Moment hierarchy for the mixed-spin (1/2, 5/2) Heisenberg model on the Lieb lattice

Spins 1/2 (A sites) and 5/2 (B sites) sit on the infinite Lieb lattice (a square lattice with an extra site on every bond). Its 2D cell has three sites (A, B1, B2), and B1(0,1) is B1 shifted by (0,1) cells. Each cell's four bonds are equivalent, with J = 1: A–B1, A–B1(0,1), A–B2, A–B2(1,0).
H = Σ J Sᵢ·Sⱼ counts each bond once, with ħ = 1. Bound the ground-state energy per site, e.

Bounds and proved ranges are rounded outwards (lower ends down, upper ends up). Gaps and percentages come from the printed numbers.

Let c be the mean of ⟨S·S⟩ over the bonds. Then e = (4/3)c. Squares give a first bound. Their four-spin terms cancel by S×S = iS, and an unbonded pair is given its extreme S·S.
Let S be A's spin, and L the sum over B1, B1(0,1), B2, B2(1,0). For U = −11S − 0.5 L + iS×L and V = 5.5 + S·L,
  0 ≤ U†·U + V² = 121 + 42S·L + L².
On average S·L = 4c and L² ≤ 110, so 168c ≥ −231.
Multiplying by 0.007937 gives e ≥ −1.83345 + R, with the remainder R = −0.00009 c (rounded away from zero). Since c ≤ 5/4, R ≥ −0.00012. So e ≥ −1.8336.

Any state bounds e from above. These repeat a unit along the given cell vectors, perhaps with commuting or disjoint gates on top, so that interval arithmetic can evaluate them on the infinite lattice.
optimized unit | repeated by | e ≤
three unentangled spins | (1,0) (0,1) | −1.6666
three spins with 4 commuting gates exp(−iθSᶻSᶻ), one a bond, in local axes | (1,0) (0,1) | −1.8251
one 8-site and one 7-site cluster | (2,−1) (1,2) | −1.7722
one 8-site and one 7-site cluster joined by five 2-site gates | (2,−1) (1,2) | −1.8117

The matrix ⟨P†Q⟩ over any list of operators is positive semidefinite in every state. A ground state averaged over symmetries keeps its energy, so entries can be equated under translations and 8 point operations, and many vanish or coincide by spin symmetries and time reversal. Optimizing over the remaining entries, or moments, is a semidefinite program, whose dual certificate is verified in interval arithmetic. Lists are centred on A and B1, with 1 included, and reach is the sum of an operator's sites' distances from the centre, in bonds. For example, with A, B1, B2 as sites 0 to 2, the matrix's real part, summed over components, includes
P \ Q | S₀ | S₁ | S₂ | iS₀×S₁ | iS₀×S₂
S₀ | 3/4 | c | c | −c | −c
S₁ | c | 35/4 | ⟨S₁·S₂⟩ | c | 0
S₂ | c | ⟨S₁·S₂⟩ | 35/4 | 0 | c
iS₀×S₁ | −c | c | 0 | 35/8 − (1/2)c | (1/2)⟨S₁·S₂⟩
iS₀×S₂ | −c | 0 | c | (1/2)⟨S₁·S₂⟩ | 35/8 − (1/2)c

rung | operators added (how many at each centre) | moments | e ≥ | relative gap to −1.8251 | seconds
1 | Sᵢ to reach 1 (5+3) | 4 | −3.4157 | 87% | <0.1
2 | Sᵢ to reach 8 (105+111) | 123 | −3.4157 | 87% | 0.2
3 | Sᵢ·Sⱼ on bonds to reach 9 (52+46) | 189 | −2.0572 | 13% | 0.2
4 | Sᵢ×Sⱼ on bonds to reach 11 (72+72) | 377 | −1.9269 | 5.6% | 0.8
5 | rank-2 SᵢSⱼ on bonds to reach 9 (52+46) | 377 | −1.9269 | 5.6% | 0.7
6 | products of spins two steps apart to reach 4 (66+57) | 828 | −1.8288 | 0.20% | 2
7 | three-spin products to reach 5 (40+52) | 1354 | −1.8280 | 0.16% | 3
8 | Sᵢ·Sⱼ on bonds to reach 15 (128+128); Sᵢ×Sⱼ on bonds to reach 15 (128+128); rank-2 SᵢSⱼ on bonds to reach 15 (128+128); products of spins two steps apart to reach 10 (366+333); three-spin products to reach 10 (200+156) | 4214 | −1.8280 | 0.16% | 78
Rank 2 is the symmetric traceless part of the tensor product, and pairs two steps apart get all three products. Three-spin products live on connected triples, as Sᵢ(Sⱼ·Sₖ) and Sᵢ·(Sⱼ×Sₖ). The levels of a four-arm star require 4c ≥ −5.5, but rungs 1, 2, 3, 4 and 5 have −10.247, −10.247, −6.172, −5.781 and −5.781. Rung 6 has −5.486.

Starting from rung 7's −1.8280, each group of operators is either dropped or extended by one shell, and the extensions' gains were used to choose rung 8:
operators | e ≥ if dropped | next reach (how many) | moments | e ≥ if extended
Sᵢ | −1.8295 | not run | – | –
Sᵢ·Sⱼ on bonds | −1.8281 | 11 (72+72) | 1414 | −1.8280
Sᵢ×Sⱼ on bonds | −1.8329 | 13 (100+94) | 1491 | −1.8280
rank-2 SᵢSⱼ on bonds | −1.8280 | 11 (72+72) | 1414 | −1.8280
products of spins two steps apart | −1.8288 | 6 (150+117) | 1635 | −1.8280
three-spin products | −1.8288 | 6 (88+76) | 1734 | −1.8280
Dropping Sᵢ×Sⱼ on bonds costs most, 0.0049 or 169% of that rung's gap. Adding Sᵢ·Sⱼ on bonds gained 1.3585 at first, but only 0.0001 of that is lost by dropping them now.

Rung 7 raises the −1.8336 worked out above to −1.8280, with a separate certificate that isn't printed. So −1.8280 ≤ e ≤ −1.8251, which is 0.1585 to 0.1614 below the unentangled state's −1.6666. Quantum Monte Carlo on 972 sites at temperature 1/20 gives an uncertified −1.8269 ± 0.0004. Minimizing and maximizing a mean under rung 7 and e ≤ −1.8251 bounds it too.
symmetry-averaged mean | rung 8, uncertified | proved range
S·S on A–A(1,0) (2 steps) | 0.218 | 0.208 to 0.228
S·S on A–B1(1,0) (3 steps) | −1.133 | −1.174 to −1.087
S·S on A–B1(0,−1) (3 steps) | −1.133 | −1.182 to −1.078
S·S on A–A(1,1) (4 steps) | 0.208 | 0.186 to 0.227
S·S on A–A(2,0) (4 steps) | 0.207 | 0.183 to 0.230 (valid, but the solve stopped short)